Sharing out the kinetic energy in H₆⁵⁺ as a piece of the face-centred cubic lattice

Nuclei 1–6, each of charge 1, are fixed at (0,1,2), (1,0,0), (1,1,1), (2,2,1), (2,3,0) and (3,2,2), in units of 1.2/√2. An electron in ℝ³, at distances r₁, …, r₆ from them, has H = −½Δ − 1/r₁ − … − 1/r₆ in atomic units. How well do fragments of fewer than 6 nuclei bound its ground energy E from below?

Bounds are rounded outwards (lower ones down, upper ones up). Gaps, and the percentages of them closed, come from the printed bounds.

The point group D₂ makes the sites within {1,2,5,6} and {3,4} equivalent. The distances are
site | to 1 | to 2 | to 3 | to 4 | to 5 | to 6
1 | 0 | 2.08 | 1.2 | 2.08 | 2.94 | 2.68
3 | 1.2 | 1.2 | 0 | 1.2 | 2.08 | 2.08

If H is an average of Hamiltonians with charges on fewer sites, E is at least the average of their ground energies, since H's ground state is a trial state for each of these fragments. If each fragment's weight is shared among its images under D₂, it's enough to match the total charges 4 on {1,2,5,6} and 2 on {3,4}. Single atoms do best with charge 6 each and the weights 2/3 and 1/3, which gives E ≥ −18. For more sites, a search with linear programs picks weights, and charges in steps of 0.5. Beyond pairs it skips some sets of sites, favouring the most spread out. Pairs are certified in spheroidal coordinates, larger fragments by Birman–Schwinger.

With nearest-neighbour pairs:
−½Δ − 4/r₁ − 2/r₃ (sites 1.2 apart) ≥ −9.691, weight 1
Its images average to H, so E ≥ −9.691.

With all pairs:
−½Δ − 3/r₁ − 3/r₄ (sites 2.08 apart) ≥ −6.034, weight 2/3
−½Δ − 3/r₁ − 3/r₅ (sites 2.94 apart) ≥ −5.533, weight 1/3
The charges add up: (2/3)(3) + (1/3)(6) = 4 on {1,2,5,6}; (2/3)(3) = 2 on {3,4}. So E ≥ −(2/3)(6.034) − (1/3)(5.533) ≥ −5.867.

With triples:
−½Δ − 2/r₁ − 2/r₂ − 2/r₄ (sites 2.08, 2.08, 2.08 apart) ≥ −4.286, weight 1
Its images average to H, so E ≥ −4.286.

With quadruples:
−½Δ − 1.5/r₁ − 1.5/r₂ − 1.5/r₄ − 1/r₅ (sites 2.08, 2.08, 2.94, 2.08, 2.68, 1.2 apart) ≥ −3.509, weight 1/3
−½Δ − 2/r₁ − 1.5/r₂ − 1.5/r₄ − 1.5/r₅ ≥ −4.269, weight 1/3
−½Δ − 1.5/r₁ − 1.5/r₃ − 1.5/r₄ − 1.5/r₅ (sites 1.2, 2.08, 2.94, 1.2, 2.08, 1.2 apart) ≥ −4.612, weight 1/3
The charges add up: (1/3)(4) + (1/3)(5) + (1/3)(3) = 4 on {1,2,5,6}; (1/3)(1.5) + (1/3)(1.5) + (1/3)(3) = 2 on {3,4}. So E ≥ −(1/3)(3.509) − (1/3)(4.269) − (1/3)(4.612) ≥ −4.130.

All 6 nuclei together, with 13 Sturmian shells each, give −3.9023 ≤ E ≤ −3.8987 in 2.1 s. Gaps are measured from −3.8987.
fragments | site sets tried | lower | gap/(−E) | previous gap closed | added time
atoms | 2 | −18 | 362% | – | –
nearest-neighbour pairs | 2 | −9.691 | 149% | 59% | 0.3 s
all pairs | 6 | −5.867 | 50% | 66% | 0.2 s
triples | 5 | −4.286 | 9.9% | 80% | 4.8 s
quadruples | 6 | −4.130 | 5.9% | 40% | 14 s

By weight, the chosen pairs are 2.37 apart, against 1.98 over all 15 pairs. Searching again without one pair and its equivalents takes −5.867 to −6.196 for {1,4} and −5.903 for {1,5}. The pair bound lets each fragment choose its own state, with these uncertified moments:
state | ⟨−½Δ⟩ | ⟨1/r⟩ at 1,2,5,6 | ⟨1/r⟩ at 3,4
{1,4}, charges 3, 3 | 4.17 | 1.70 | 1.70
{1,5}, charges 3, 3 | 4.43 | 1.66 | –
all 6 | 1.0 | 0.651 | 1.17
On average they pay 4.26 of kinetic energy for 10.1 of attraction, where the real state pays 1.0 for 4.9.

The nuclei repel by at least 8.479, so the −5.867 from all pairs, unlike the atoms' bound, puts this geometry above −0.5, the energy of hydrogen and 5 distant bare nuclei.